Squares of spin sums for a Heisenberg magnet on a graph of seven sites and 13 bonds

Site i has spin sᵢ and spin vector Sᵢ (ħ = 1). Enclose the lowest eigenvalue E₀ of
  (a) H = S₁·S₂ + S₁·S₃ + S₁·S₄ + S₂·S₃ + S₂·S₄ + S₂·S₅ + S₃·S₄ + S₃·S₅ + S₃·S₆ + S₄·S₅ + S₄·S₆ + S₄·S₇ + S₆·S₇, with all spins 5/2
  (b) H = S₁·S₂ + 3S₁·S₃ + S₁·S₄ + 3S₂·S₃ + 3S₂·S₄ + 3S₂·S₅ + 2S₃·S₄ + 3S₃·S₅ + S₃·S₆ + 2S₄·S₅ + S₄·S₆ + S₄·S₇ + 3S₆·S₇, with all spins 2

Bounds are rounded outwards (lower ones down, upper ones up). Percentages come from the rounded numbers as printed, and those for product states are rounded up.

(a) Each Sᵢ² is a number, so any diagonal may be added to the matrix of couplings. The diagonal (2, 1, 2, 2, 2, 2, 1) makes it positive semidefinite:
  2H + 2S₁² + S₂² + 2S₃² + 2S₄² + 2S₅² + 2S₆² + S₇² = (S₄ + S₆ + S₇)² + (S₃ + S₆)² + (1/2)(2S₁ + S₂ + S₃ + S₄)² + (1/2)(S₂ + S₃ + S₄ + 2S₅)².
So E₀ ≥ −[2·(35/4) + 35/4 + 2·(35/4) + 2·(35/4) + 2·(35/4) + 2·(35/4) + 35/4]/2 = −105/2 = −52.5. Not every square can vanish:
  (S₄ + S₆ + S₇)² ≥ 3/4, as its spin is at least 1/2.
  (2S₁ + S₂ + S₃ + S₄)² ≥ 19/4. With A = S₁ and B = S₂ + S₃ + S₄ it equals 2(A + B)² + 2A² − B², which is least when A + B, A and B have the spins 2, 5/2 and 9/2.
  (S₂ + S₃ + S₄ + 2S₅)² ≥ 19/4. With A = S₂ + S₃ + S₄ and B = S₅ it equals 2(A + B)² − A² + 2B², which is least when the spins are 2, 9/2 and 5/2.
This adds [3/4 + (1/2)·(19/4) + (1/2)·(19/4)]/2, and E₀ ≥ −199/4 = −49.75.

For an upper bound, take coherent spins in a plane, with sites 1 to 7 at 0°, 240°, 180°, 120°, 0°, 0°, 240°. Each bond gives its coupling times sᵢsⱼ times a cosine. Leaving out any zeros, ⟨H⟩ = (25/4)·(−1/2) + (25/4)·(−1) + (25/4)·(−1/2) + (25/4)·(1/2) + (25/4)·(−1/2) + (25/4)·(−1/2) + (25/4)·(1/2) + (25/4)·(−1) + (25/4)·(−1) + (25/4)·(−1/2) + (25/4)·(−1/2) + (25/4)·(−1/2) + (25/4)·(−1/2) = −75/2 = −37.5. For classical vectors of lengths sᵢ the same identity gives H ≥ −75/2, so this is a classical ground state.

To do better, take the state with
  S₂ and S₁ + S₅ (spin 5) coupled to spin 5/2 up, with scalar product −15 and ⟨S₁ᶻ⟩ = ⟨S₅ᶻ⟩ = 15/7, ⟨S₂ᶻ⟩ = −25/14
  S₃ + S₇ (spin 5) and S₄ + S₆ (spin 5) coupled to spin 0, with scalar product −30
In a group of sites at its largest spin p, Sᵢ acts as sᵢ/p times the group's spin, and an inner bond gives sᵢsⱼ. The moments follow from a rule: if spins p and q are coupled to total spin S with Sᶻ = S, the first has the mean z component [S(S+1) + p(p+1) − q(q+1)]/(2S + 2). A bond between separate factors of the state gives ⟨Sᵢᶻ⟩⟨Sⱼᶻ⟩. This gives ⟨H⟩ = −15/2 − 15/2 − 15/2 − 15/2 + 25/4 − 15/2 − 15/2 = −155/4 = −38.75.

Hence −49.75 ≤ E₀ ≤ −38.75, a gap of 28% of the trial energy's depth below the spectrum's mean (at 0).

(b) The diagonal (3, 7/2, 13/2, 7/2, 4, 4, 3) makes the couplings positive semidefinite:
  2H + 3S₁² + (7/2)S₂² + (13/2)S₃² + (7/2)S₄² + 4S₅² + 4S₆² + 3S₇² = (1/3)(S₄ + 3S₆ + 3S₇)² + (S₃ + S₆)² + (1/3)(3S₁ + S₂ + 3S₃ + S₄)² + (1/4)(3S₂ + 3S₃ + 2S₄ + 4S₅)² + (1/4)(−S₂ + S₃ − 2S₄)² + (2/3)(S₂ + S₄)² + (1/6)S₄².
So E₀ ≥ −[3·6 + (7/2)·6 + (13/2)·6 + (7/2)·6 + 4·6 + 4·6 + 3·6]/2 = −165/2 = −82.5. Also
  (S₄ + 3S₆ + 3S₇)² ≥ 6. With A = S₄ and B = S₆ + S₇ it equals 3(A + B)² − 2A² + 6B², which is least when the spins are 2, 2 and 0.
  S₄² ≥ 6, as its spin is at least 2.
This adds [(1/3)·6 + (1/6)·6]/2, and E₀ ≥ −81.

For an upper bound, take coherent spins in a plane, with sites 1 to 7 at 0°, 270°, 180°, 120°, 30°, 0°, 210°. Then ⟨H⟩ = 12·(−1) + 4·(−1/2) + 12·(−√3/2) + 12·(−1/2) + 8·(1/2) + 12·(−√3/2) + 4·(−1) + 4·(−1/2) + 12·(−√3/2) = −22 − 18√3 ≤ −53.1769. For classical vectors the same identity gives H ≥ −55, so no product state is more than 3.5% deeper.

To do better, take the state with
  S₁ + S₅ (spin 4) and S₃ coupled to spin 2 up, with scalar product −10 and ⟨S₁ᶻ⟩ = ⟨S₅ᶻ⟩ = 5/3, ⟨S₃ᶻ⟩ = −4/3
  the singlets S₂·S₄ = S₆·S₇ = −6
This gives ⟨H⟩ = 3·(−5) + 3·(−6) + 3·(−5) + 3·(−6) = −66.

Hence −81 ≤ E₀ ≤ −66, a gap of 23% of the trial energy's depth below the spectrum's mean (at 0).